Ten spins with all-to-all anisotropic exchange: bounds from sums of squares

Ten spins ½ in a fully symmetric state have ferromagnetic couplings along x and antiferromagnetic ones along y, in a field (0, 0, 10). On the 11 states of S = 5, with [S_x, S_y] = iS_z,
H = −S_x² + 2 S_y² − 10 S_z.
Bound the lowest eigenvalue E.

Bounds are rounded outwards (lower ones down, upper ones up). Gaps and percentages come from the printed numbers, unless stated otherwise.

A coherent state along the unit vector n has ⟨S_x²⟩ = 22.5 n_x² + 2.5, so ⟨H⟩ = −22.5 n_x² + 45 n_y² − 50 n_z + 2.5. At n = (0, 0, 1), E ≤ −47.50. At the unrounded minimum the curvatures of ⟨H⟩/S are 1.000 and 28.00, so harmonic fluctuations would lower its −47.500 by (√28.00 − √1.000)²/4, to −52.104 (uncertified). With m the projection on the unrounded best n, the states m = 4 and 3 lie 14.5 and 28.0 above m = 5, and |⟨5|H|3⟩| ≈ 10.1. Mixing m ≥ 3 gives E ≤ −50.740, m ≥ 1 gives E ≤ −51.508 and m ≥ −3 gives E ≤ −51.641.

Berezin–Lieb. H is an integral over coherent-state projectors, which resolve the identity, of a function found by S_x → 6 n_x and S_x² → 6·6.5 n_x² − 3. So E is at least that function's minimum on the sphere. The function is −39 n_x² + 78 n_y² − 60 n_z − 3. Adding 39 (n² − 1) and completing squares, E ≥ −3 − 39 − 30²/39 ≥ −65.08.

Real squares. Adding 1 times the Casimir S_x² + S_y² + S_z² = 30 gives H + 30 = 3 S_y² + S_z² − 10 S_z. Completing each square, E ≥ −30 − 5² ≥ −55.00. Equality would need the sharp values S_y = 0 and S_z = 5, against ΔS_x ΔS_y ≥ |⟨S_z⟩|/2 = 2.5.

Complex squares are positive too, and bring in the commutators:
A = 0.12 S_x + 0.6 iS_y, A†A = 0.0144 S_x² + 0.36 S_y² − 0.072 S_z,
B = 1.12 S_z − 4.7, B†B = 1.2544 S_z² − 10.528 S_z + 22.09.
With 1.12 times the Casimir,
H + 33.6 = 0.12 S_x² + 3.12 S_y² + 1.12 S_z² − 10 S_z = A†A/0.12 + B†B/1.12 + r S_y² − 4.7²/1.12,
where r = 3.12 − 0.6²/0.12 ≈ 0.12 > 0. So E ≥ −33.6 − 4.7²/1.12 ≥ −53.33.

Diagonalization gives E ≤ −51.64195, which is about 4.14 below the best coherent state's −47.500. Gaps are shares of that 4.14. The ground state's unrounded moments give ⟨A†A/0.12⟩ ≈ 0.43, ⟨B†B/1.12⟩ ≈ 1.2 and ⟨r S_y²⟩ ≈ 0.094. The harmonic estimate is too low by 11%. The best sums of squares of polynomials of degree d in the spin give these bounds, beside the (uncertified) moments of their dual solutions. Each row has its own certificate, which isn't printed, so d = 1 can beat the rounded squares above.
d | operators | E ≥ | gap | ⟨S_x²⟩ | ⟨S_y²⟩ | ⟨S_z²⟩ | ⟨S_z⟩ | time
1 | 4 | −53.26438 | 39% | 11.48 | 0.39 | 18.12 | 4.26 | 10 ms
2 | 9 | −51.64353 | 0.038% | 7.07 | 0.78 | 22.15 | 4.61 | 40 ms
3 | 16 | −51.64196 | 0.00024% | 7.06 | 0.78 | 22.15 | 4.61 | 0.1 s
exact | – | −51.64196 | – | 7.06 | 0.78 | 22.15 | 4.61 | –

For other spins, with the linear terms multiplied by S/5, the energy, that scale and each method's gap are below. The row S = 5 uses the figures above, and the others unrounded ones.
S | E ≤ | scale | Berezin–Lieb | real squares | d = 1 | d = 2
5/2 | −12.97 | 1.73 | 477% | 117% | 65% | 0.051%
5 | −51.64 | 4.14 | 325% | 81% | 39% | 0.038%
10 | −204.45 | 9.46 | 245% | 59% | 25% | 0.045%
20 | −810.92 | 20.9 | 200% | 43% | 17% | 0.051%